Replacing the long-range repulsion in a C₁₂H₁₂ hydrocarbon with one square by a short-range lower bound

The molecule is C₁₂H₁₂, with the SMILES C=CC=CC=CC=CC1=CC=C1. Its 12 carbons, numbered in that order, have one π orbital each, and the 12 bonds are 1–2–…–12 and 9–12. The Hamiltonian is H = −Σ tᵢⱼhᵢⱼ + U Σ nᵢ↑nᵢ↓ + Σ Vᵢⱼ(nᵢ − 1)(nⱼ − 1), where hᵢⱼ = Σσ (c†ᵢσ cⱼσ + h.c.) hops along a bond. The hopping tᵢⱼ is 2.6 eV on 1–2, 3–4, 5–6 and 7–8, 2.2 eV on 2–3, 4–5, 6–7 and 8–9, and 2.4 eV on the other bonds, with U = 11.13 eV. The geometry is idealized as flat, with bonds of 1.4 Å, regular rings, radial bonds from the rings and 120° angles in the chains; 1–2–3–4, 2–3–4–5, 3–4–5–6, 4–5–6–7, 5–6–7–8, 6–7–8–9 and 7–8–9–12 are trans. The last sum has each pair of atoms once. At r Å apart, Vᵢⱼ is the Mataga–Nishimoto form U/(1 + Ur/14.4) rounded to 0.01 eV, which at the shortest distances gives 5.35 eV at 1.40 Å, 4.40 eV at 1.98 Å and 3.87 eV at 2.425 Å.

E₀ is the lowest energy of this finite Pariser–Parr–Pople model with 12 π electrons. How much of the repulsion can a short-range model keep, while staying below it as an operator?

Bounds are rounded outwards (lower ones down, upper ones up), and the uniform repulsion W is rounded down. Errors come from the printed numbers.

Up to one-body terms the repulsion is ½Σᵢⱼ Vᵢⱼnᵢnⱼ, with Vᵢᵢ = U. Some of its rows are:
atom 1: 11.13, 5.35, 3.87, 2.88, 2.34, 1.95, 1.68, 1.47, 1.31, 1.26, 1.13, 1.17
atom 2: 5.35, 11.13, 5.35, 3.87, 2.88, 2.34, 1.95, 1.68, 1.47, 1.39, 1.24, 1.29
atom 3: 3.87, 5.35, 11.13, 5.35, 3.87, 2.88, 2.34, 1.95, 1.68, 1.59, 1.39, 1.45
atom 4: 2.88, 3.87, 5.35, 11.13, 5.35, 3.87, 2.88, 2.34, 1.95, 1.79, 1.56, 1.65
atom 5: 2.34, 2.88, 3.87, 5.35, 11.13, 5.35, 3.87, 2.88, 2.34, 2.16, 1.82, 1.92
atom 6: 1.95, 2.34, 2.88, 3.87, 5.35, 11.13, 5.35, 3.87, 2.88, 2.49, 2.09, 2.29

Put xᵢ = nᵢ − 1, so that Σxᵢ = 0; all eigenvalues below are on such neutral vectors. If V − W is positive semidefinite on them, dropping ½x·(V − W)x can only lower the energy. This is Onsager's argument, and it leaves the repulsion W and a one-body potential. The simpler model's ground state, tried in the full H, also gives an upper bound. A uniform on-site W can be as large as V's least eigenvalue, 4.656 eV, whose charge pattern is (0.01, 0.002, −0.0005, 0.01, 0.02, −0.07, 0.22, −0.37, 0.62, −0.41, 0.34, −0.37). With W = 4.65 eV, the dropped term's mean in H's numerical ground state is spread over V's eigenvectors as follows.

eigenvalue v | ⟨x²⟩ along it | ½(v − 4.65)⟨x²⟩
4.656 | 0.4270 | 0.001
4.983 | 0.5355 | 0.089
5.057 | 0.4754 | 0.097
5.291 | 0.4181 | 0.134
5.687 | 0.3572 | 0.185
6.314 | 0.3371 | 0.280
6.753 | 0.2310 | 0.243
7.549 | 0.2082 | 0.302
9.450 | 0.1281 | 0.307
13.359 | 0.0657 | 0.286
20.825 | 0.0209 | 0.169

A small semidefinite program then chooses, for each of three ranges, a W that is positive semidefinite on neutral vectors and makes that mean nearly least, and V − W ⪰ 0 is checked exactly after rounding. The longest-ranged W is not shown. The table has each entry where some W isn't 0.

atom or pair | V | W on-site | W up to one bond
1 | 11.13 | 7.26 | 8.10
2 | 11.13 | 3.74 | 7.12
3 | 11.13 | 5.62 | 4.87
4 | 11.13 | 4.61 | 5.99
5 | 11.13 | 4.98 | 6.17
6 | 11.13 | 5.23 | 5.16
7 | 11.13 | 4.23 | 6.32
8 | 11.13 | 5.82 | 6.64
9 | 11.13 | 3.16 | 5.24
10 | 11.13 | 5.15 | 6.56
11 | 11.13 | 4.52 | 7.61
12 | 11.13 | 5.69 | 6.37
1–2 | 5.35 | 0 | 2.02
2–3 | 5.35 | 0 | 0.53
3–4 | 5.35 | 0 | 0.12
4–5 | 5.35 | 0 | 1.04
5–6 | 5.35 | 0 | 0.35
6–7 | 5.35 | 0 | 0.57
7–8 | 5.35 | 0 | 1.14
8–9 | 5.35 | 0 | 0.82
9–10 | 5.35 | 0 | 0.25
9–12 | 5.35 | 0 | 0.27
10–11 | 5.35 | 0 | 1.39
11–12 | 5.35 | 0 | 1.41

Each interacting model's energy is certified by Barta's inequality in Lieb's cone of spin-reflection-positive states, in about 7.7 s. The best determinant found, which breaks spin symmetry with |n↑ − n↓| up to 0.71, gives −18.970 eV, which is 2.381 eV above the last row's upper bound. Errors are measured from that bound, as shares of this correlation energy.

W | largest eigenvalue of V − W | dropped term's mean in H's state | Σ⟨nᵢ↑nᵢ↓⟩ in the simpler model | E₀ ≥ | E₀ ≤ | lower bound's error
none (Hartree) | 20.83 | 9.544 | degenerate | −34.676 | – | 560%
uniform on-site | 16.18 | 2.093 | 1.89 | −23.735 | −20.974 | 100%
on-site | 15.94 | 1.565 | 1.82 | −23.152 | −21.028 | 76%
up to one bond | 12.94 | 0.745 | 1.71 | −22.171 | −21.255 | 34%
up to two bonds | 8.13 | 0.288 | 1.64 | −21.652 | −21.336 | 13%
all of V | 0.00 | 0.000 | 1.60 | −21.352 | −21.351 | –

Cutting V off in the fluctuations x, while keeping the one-body potential, isn't safe. Taking U alone or U and the bonds' Vᵢⱼ as W leaves least eigenvalues of −6.47 and −7.63 eV in V − W, and gives energies of about −14.925 and −21.364 eV, the first of which is above E₀.